A spin-4 Bose gas with collision energies 6, 0, 4, 4, 3: bounds for all particle numbers

N bosons of spin f = 4 share one spatial mode, so each has 9 states. With n_F the number of pairs of total spin F = 0, 2, 4, 6, 8,
H = 6 n₀ + 4 n₄ + 4 n₆ + 3 n₈.
Bound the ground-state energy E_N for every N, and the energy per pair e = lim 2E_N/N².

Bounds are rounded outwards (lower ones down, upper ones up), and the certificate's constant and x_F terms down. Gaps and percentages come from the printed numbers.

The energy per pair is linear in the fractions x_F of pairs with each F, and any condensate bounds it from above. In one Zeeman state the x_F are squared Clebsch–Gordan coefficients, and the energies are about 3 for |4⟩, 3.467 for |3⟩, 3.569 for |2⟩, 2.743 for |1⟩ and 3.264 for |0⟩. The lowest has x = (0, 50/231, 180/1001, 7/33, 56/143). Among all superpositions of two Zeeman states, the following have the two lowest interior minima. The state √p |4⟩ + √(1 − p) |−4⟩ has 3 p² + 3 (1 − p)² + (28078/6435) p(1 − p), which is 16672/6435 ≤ 2.591 at p = 1/2. The state √p |2⟩ + √(1 − p) |0⟩ has at most (232/65) p² + 3.2643 (1 − p)² + (3908/1001) p(1 − p), which is at most 2.677 at p = 0.448. A search over all 9 amplitudes finds nothing below the best of these, so e ≤ 2.591, with x ≈ (0.111, 0.283, 0.098, 0.008, 0.500).

For k = 1, …, 8, the rank-k multipole's square, N + 2 Σ R_k(F) n_F with the 6j symbol R_k(F) = 9{4 4 F; 4 4 k}, isn't negative. So G_k = Σ R_k(F) x_F ≥ −1/(N − 1), which tends to 0. Minimizing over the x_F under such conditions bounds e from below. Start from e ≥ 0 at x₂ = 1, and each time impose the violated one that gains most. Only the closest runners-up are named, and bounds come from the unrounded minima.
1. G₆ = (2860 x₀ − 1469 x₂ + 1030 x₄ + 601 x₆ + 16 x₈)/2860 is −0.514 there. Imposing G₆ ≥ 0 gives e ≥ 2.036, at x₀ = 113/333 and x₂ = 220/333. In its place, G₁ (which was −0.85) would give 1.545, G₃ (which was −0.22) would give 1.255 and G₄ (which was −0.15) would give 0.779.
2. G₁ = (−20 x₀ − 17 x₂ − 10 x₄ + x₆ + 16 x₈)/20 is −0.901 there. Imposing G₁ ≥ 0 gives e ≥ 2.534, at x₀ ≈ 0.158, x₂ ≈ 0.313 and x₈ ≈ 0.529. In its place, G₃ (which was −0.48) would give 2.262, G₇ (which was −0.17) would give 2.142 and G₅ (which was −0.054) would give 2.126.
3. G₃ = (−770 x₀ − 167 x₂ + 365 x₄ − 119 x₆ + 196 x₈)/770 is −0.091 there. Imposing G₃ ≥ 0 gives e ≥ 2.562, at x₀ = 1/9, x₂ = 200/693, x₄ = 2/21 and x₈ = 50/99. In its place, G₇ (which was −0.078) would give 2.562.
All 8 now hold. As Σ x_F = 1,
6 x₀ + 4 x₄ + 4 x₆ + 3 x₈ ≥ 2.5625 + 4.165 G₆ + 0.419 G₁ + 0.3092 G₃ + 0.5891 x₆,
so for every N, 2.5625 N(N − 1) − 4.8932 N ≤ 2E_N ≤ (16672/6435) N(N − 1). This certificate is rounded.

Unrounded, the best condensate has G₁ = 0, G₂ ≈ 0.51, G₃ = 0, G₄ ≈ 0.098, G₅ = 0, G₆ ≈ 0.0056, G₇ = 0, G₈ ≈ 0.26. With its energy rounded up to 2.591, the excess of 0.0285 over 2.5625 comes from the certificate's terms (multiplier times value in the unrounded state), led by 4.165·0.00559 for G₆ (82%) and 0.5891·0.00808 for x₆ (17%). The other 1% is rounding.

Any q of the bosons have at least the q-particle ground energy, so that energy per pair also bounds e. It can be taken for the plain H, or after subtracting the best multiples of the G_k.
q | levels | e ≥, plain | e ≥, with G_k | gap | time
2 | 5 | 0.000 | 2.562 | 4.6% | <1 ms
3 | 13 | 1.566 | 2.563 | 4.4% | 0.1 s
4 | 33 | 1.692 | 2.563 | 4.4% | 0.3 s
6 | 151 | 2.111 | 2.564 | 4.3% | 0.5 s
8 | 526 | 2.259 | 2.565 | 4.1% | 2 s
Gaps are shares of 29/9 − 2.591, the gain over the mean pair energy. So 2.565 ≤ e ≤ 2.591, with the lower bound from the row q = 8, whose own certificate isn't printed. With the energy capped at that upper bound, the linear program proves that the optimal condensate has 0.064 ≤ x₀ and a spin per boson, √(20 G₁), of at most 1.05.

At finite N, the bounds on E_N are:
N | ≥ (same certificate) | ≥ (linear program at this N) | ≤ (diagonalization) | ≤ (condensate)
6 | 23.7 | 24.3 | 31.7 | 38.9
8 | 52.1 | 52.6 | 63.3 | 72.6
9 | 70.2 | 70.6 | 83.5 | 93.3
12 | 139.7 | 139.8 | 157.9 | 171.0
16 | 268.3 | 268.3 | 293.6 | 310.9